A Delsarte–Yudin test of an eigenspace embedding of the Higman–Sims graph as a ground state of exp(−r²) on S²¹

N = 100 classical particles lie on the unit sphere in ℝ²², and r is the chord between two. The energy E sums exp(−r²) over all 4950 pairs, and E₀ is its minimum. The candidate is the vertices of the Higman–Sims graph, which is distance-regular with intersection array {22, 21; 1, 6}, projected on the eigenspace −8 of its adjacency matrix and normalized.

Bounds are rounded outwards (lower ones down, upper ones up).

A vertex has 22, 77 others at graph distances 1, 2. The eigenvalue equation for the inner products t_i at distance i reads 22t₁ = −8, 1 + 21t₂ = −8t₁, so they are −4/11, 1/11. Their squares sum to 50/11 over all vertices, which confirms the dimension 100/(50/11) = 22.

With t = x·y = 1 − r²/2, a pair has f(t) = exp(2t − 2). The zonal polynomials of S²¹ are P₁ = t, P₂ = (22t² − 1)/21, P₃ = (8t³ − t)/7, P₄ = (208t⁴ − 48t² + 1)/161, … Decimals are calculated from unrounded values, and then rounded.
t | partners n | f | P₂ | P₃ | P₄
−4/11 | 22 | 0.065397403 | 1/11 | −4/1331 | −3577/336743
1/11 | 77 | 0.16232061 | −3/77 | −113/9317 | 9041/2357201
So E/N = ½ Σ n f = 6.968715. The candidate's structure factors S_k = 1 + Σ n P_k are S₁ = 0, S₂ = 0, S₃ = 0, S₄ = 32500/30613, so it's a 3-design. Any configuration's S_k are sums of squares, and for h = Σ c_k P_k,
2E/N = 100c₀ − h(1) + Σ n (f − h) + Σ_(k≥1) c_k S_k.
A bound needs h ≤ f and c₁, c₂, … ≥ 0.

Equality needs h to touch f at each of the candidate's values of t, tangentially. That takes degree 3, which the design's strength covers. The divided differences of f at −4/11, −4/11, 1/11, 1/11 are
order 0: 0.065397403, 0.065397403, 0.16232061, 0.16232061
order 1: 0.13079481, 0.21323106, 0.32464122
order 2: 0.18135975, 0.24510236
order 3: 0.14023374
Newton's products expand as
t + 4/11 = 4/11 + P₁
(t + 4/11)² = 43/242 + (8/11) P₁ + (21/22) P₂
(t + 4/11)²(t − 1/11) = 45/2662 + (185/968) P₁ + (147/242) P₂ + (7/8) P₃
So h = 0.14755482 + 0.28949368 P₁ + 0.25829943 P₂ + 0.12270453 P₃. The slack f − h = (t + 4/11)²(t − 1/11)² f⁽⁴⁾(ξ)/24 is nonnegative, like every derivative of f.

Hence E₀/N ≥ (100c₀ − h(1))/2 ≈ (100 × 0.14755482 − 0.81805246)/2. Both slack sums vanish exactly on the candidate, so it is a ground state, and 6.968714 ≤ E₀/N ≤ 6.968715. Newton's products have no negative coefficient on P₁, P₂, …, so the proof works for every f with nonnegative derivatives: the candidate is universally optimal in Cohn and Kumar's sense.

Lower degrees give 6.56 (degree 1, contacts at −0.01) and 6.84 (degree 2, contacts at −1, 0.026).